Ground-state bootstrap of a soft mode with three components

On the whole of ℝ³, with ħ = 1, H = ½(p_x² + p_y² + p_z²) + V and
  V = −(x² + y² + z²) + 0.5(x² + y² + z²)² + (x²y² + x²z² + y²z²) + 0.25(x² + y² + z²)³ − x.
Bound the ground energy E₀ on both sides.

Bounds, including derived ones, are rounded outwards (lower ones down, upper ones up). Widths, growth factors and percentages come from the printed numbers, and keep two significant digits.

Expanded, V = 0.25x⁶ + 0.75x⁴y² + 0.75x⁴z² + 0.75x²y⁴ + 1.5x²y²z² + 0.75x²z⁴ + 0.25y⁶ + 0.75y⁴z² + 0.75y²z⁴ + 0.25z⁶ + 0.5x⁴ + 2x²y² + 2x²z² + 0.5y⁴ + 2y²z² + 0.5z⁴ − x² − y² − z² − x. The ground state is invariant under z → −z, y → −y and (y, z) → (z, y). The partial derivatives of V are
  V_x = 1.5x⁵ + 3x³y² + 3x³z² + 1.5xy⁴ + 3xy²z² + 1.5xz⁴ + 2x³ + 4xy² + 4xz² − 2x − 1
  V_y = 1.5x⁴y + 3x²y³ + 3x²yz² + 1.5y⁵ + 3y³z² + 1.5yz⁴ + 4x²y + 2y³ + 4yz² − 2y
  V_z = 1.5x⁴z + 3x²y²z + 3x²z³ + 1.5y⁴z + 3y²z³ + 1.5z⁵ + 4x²z + 4y²z + 2z³ − 2z
Stationarity, ⟨[H, O]⟩ = 0, gives
  O = xp_x: ⟨p_x²⟩ = 1.5⟨x⁶⟩ + 3⟨x⁴y²⟩ + 3⟨x⁴z²⟩ + 1.5⟨x²y⁴⟩ + 3⟨x²y²z²⟩ + 1.5⟨x²z⁴⟩ + 2⟨x⁴⟩ + 4⟨x²y²⟩ + 4⟨x²z²⟩ − 2⟨x²⟩ − ⟨x⟩
  O = yp_y: ⟨p_y²⟩ = 1.5⟨x⁴y²⟩ + 3⟨x²y⁴⟩ + 3⟨x²y²z²⟩ + 1.5⟨y⁶⟩ + 3⟨y⁴z²⟩ + 1.5⟨y²z⁴⟩ + 4⟨x²y²⟩ + 2⟨y⁴⟩ + 4⟨y²z²⟩ − 2⟨y²⟩
  O = p_x: 1.5⟨x⁵⟩ + 3⟨x³y²⟩ + 3⟨x³z²⟩ + 1.5⟨xy⁴⟩ + 3⟨xy²z²⟩ + 1.5⟨xz⁴⟩ + 2⟨x³⟩ + 4⟨xy²⟩ + 4⟨xz²⟩ − 2⟨x⟩ − 1 = 0
So E₀ = ⟨ε⟩, with ε = x⁶ + 3x⁴y² + 3x⁴z² + 3x²y⁴ + 6x²y²z² + 3x²z⁴ + y⁶ + 3y⁴z² + 3y²z⁴ + z⁶ + 1.5x⁴ + 6x²y² + 6x²z² + 1.5y⁴ + 6y²z² + 1.5z⁴ − 2x² − 2y² − 2z² − 1.5x.

Every state has ⟨O†O⟩ ≥ 0, and the ground state also has ⟨O†[H, O]⟩ ≥ 0, as O cannot lower its energy. For O = ∂_x + W, with a polynomial W, these are ⟨P⟩ ≥ 0 and ⟨N⟩ ≥ 0, where
  P = xV_x + W² − W_x, N = ½V_xx − 2WV_x + 0.5|∇W|², and likewise in the other variables.

From above:
  O = ∂_x + 3.1x − 0.2y² − 0.2z² + 0.2xy² + 0.2xz²: N₁ = −0.6x⁶y² − 0.6x⁶z² − 1.2x⁴y⁴ − 2.4x⁴y²z² − 1.2x⁴z⁴ − 0.6x²y⁶ − 1.8x²y⁴z² − 1.8x²y²z⁴ − 0.6x²z⁶ + 0.6x⁵y² + 0.6x⁵z² + 1.2x³y⁴ + 2.4x³y²z² + 1.2x³z⁴ + 0.6xy⁶ + 1.8xy⁴z² + 1.8xy²z⁴ + 0.6xz⁶ − 9.3x⁶ − 19.4x⁴y² − 19.4x⁴z² − 10.9x²y⁴ − 21.8x²y²z² − 10.9x²z⁴ + 0.8x³y² + 0.8x³z² + 1.6xy⁴ + 3.2xy²z² + 1.6xz⁴ − 8.65x⁴ − 19.42x²y² − 19.42x²z² + 0.77y⁴ + 1.54y²z² + 0.77z⁴ − 0.56xy² − 0.56xz² + 15.4x² + 2.3y² + 2.3z² + 6.2x + 3.805
  O = ∂_y + 3.3y + 0.2xy − 0.2x²y: N₂ = 0.6x⁶y² + 1.2x⁴y⁴ + 1.2x⁴y²z² + 0.6x²y⁶ + 1.2x²y⁴z² + 0.6x²y²z⁴ − 0.6x⁵y² − 1.2x³y⁴ − 1.2x³y²z² − 0.6xy⁶ − 1.2xy⁴z² − 0.6xy²z⁴ − 8.3x⁴y² − 19x²y⁴ − 18.2x²y²z² − 9.9y⁶ − 19.8y⁴z² − 9.9y²z⁴ − 1.6x³y² − 0.8xy⁴ − 1.6xy²z² + 0.77x⁴ − 22.62x²y² + 1.5x²z² − 9.45y⁴ − 21.9y²z² + 0.75z⁴ − 0.04x³ + 0.72xy² + 1.36x² + 16.22y² + 2z² + 0.66x + 4.445
  O = ∂_z + 3.3z + 0.2xz − 0.2x²z: N₃ = 0.6x⁶z² + 1.2x⁴y²z² + 1.2x⁴z⁴ + 0.6x²y⁴z² + 1.2x²y²z⁴ + 0.6x²z⁶ − 0.6x⁵z² − 1.2x³y²z² − 1.2x³z⁴ − 0.6xy⁴z² − 1.2xy²z⁴ − 0.6xz⁶ − 8.3x⁴z² − 18.2x²y²z² − 19x²z⁴ − 9.9y⁴z² − 19.8y²z⁴ − 9.9z⁶ − 1.6x³z² − 1.6xy²z² − 0.8xz⁴ + 0.77x⁴ + 1.5x²y² − 22.62x²z² + 0.75y⁴ − 21.9y²z² − 9.45z⁴ − 0.04x³ + 0.72xz² + 1.36x² + 2y² + 16.22z² + 0.66x + 4.445
  −ε − 0.15N₁ − 0.15N₂ − 0.15N₃ − 0.12V_x = 0.395x⁶ + 1.155x⁴y² + 1.155x⁴z² + 1.485x²y⁴ + 2.73x²y²z² + 1.485x²z⁴ + 0.485y⁶ + 1.455y⁴z² + 1.455y²z⁴ + 0.485z⁶ − 0.18x⁵ − 0.24x³y² − 0.24x³z² − 0.3xy⁴ − 0.36xy²z² − 0.3xz⁴ − 0.4335x⁴ + 0.081x²y² + 0.081x²z² − 0.3105y⁴ + 0.339y²z² − 0.3105z⁴ − 0.228x³ − 0.504xy² − 0.504xz² − 0.718x² − 1.078y² − 1.078z² + 0.612x − 1.78425
This is −2.8 plus a sum of squares, whose exact Gram blocks have sizes 8, 3 and 3.
Hence E₀ ≤ 2.8.

Give weight 1 to x, y and z and weight 3 to each momentum. Both conditions, for all O up to a total weight, and stationarity, for products of two such O, form a semidefinite program in the moments. Its least and greatest ⟨H⟩ bound E₀, and its duals are checked exactly. The width between the bounds is relative to the zero-point energy, E₀ − min V ≈ 2.83.

constraints | free moments | lower | upper | width | seconds
⟨V⟩ with position moments only | 19 | −1.2616 | none | — | 0.04
weight 3, without ⟨O†[H, O]⟩ ≥ 0 | 18 | 1.509 | none | — | 0.06
weight 3 (23 operators) | 24 | 1.509 | 2.38 | 0.31 | 0.1
weight 4 (47 operators) | 52 | 1.5638 | 1.5761 | 0.0043 | 0.3
weight 5 (86 operators) | 94 | 1.56955 | 1.57022 | 2.4×10⁻⁴ | 1
weight 6 (150 operators) | 150 | 1.569859 | 1.569888 | 1.0×10⁻⁵ | 6
weight 7 (249 operators) | 239 | 1.56987019 | 1.56987024 | 1.8×10⁻⁸ | 34

Trial states give E₀ ≤ 1.633 (Hartree product) and E₀ ≤ 1.56987024 (24 oscillator states a variable). The bootstrap's upper bound passes the first at weight 4.

With constraints left out at weight 4, each bound's distance from the opposite end of the best interval, [1.56987019, 1.56987024], grows by the factor in brackets:

restriction | lower | upper
no O above weight 3 mixes variables | 1.532 (×6.2) | 2.19 (×100)
no O above weight 3 mixes three variables | 1.559 (×1.8) | 1.608 (×6.1)
⟨O†O⟩ only without momenta | −0.25 (×300) | 2.53 (×150)
no O of weight 4 acts on x | 1.530 (×6.6) | 2.20 (×100)
no O of weight 4 acts on y or z | 1.521 (×8.1) | 2.30 (×120)

The same constraints bound other means. The further columns are uncertified.

mean of | certified at weight 4 | a loose optimum at weight 3, without ⟨O†[H, O]⟩ ≥ 0 | Hartree product state
x | [0.259, 0.271] | 0.25 | 0.25
x² | [0.3104, 0.3191] | 0.33 | 0.30
y² | [0.2478, 0.2558] | 0.28 | 0.24
x²y² | [0.0662, 0.0713] | 0.040 | 0.072
y²z² | [0.0540, 0.0605] | 0.035 | 0.059
x⁴ | [0.247, 0.264] | 0.29 | 0.23
p_x² | [1.077, 1.095] | 1.09 | 1.10

O = y − 0.1xy − 0.08x²y − 0.06y³ − 0.13yz² has zero mean, ⟨O[H, O]⟩ ≤ 0.3898 and ⟨O²⟩ ≥ 0.1927, so E₁ − E₀ ≤ 2.023 (diagonalization gives 1.937). The variance of x is at least 0.236, so the dipole sum rule makes its polarizability at least 4 × 0.236² ≥ 0.222. A Gaussian with variances 0.22, 0.23 and 0.23, centred at (0.23, 0, 0), gives E₀ ≤ 1.696, above the best upper bound by 4.5% of the zero-point energy.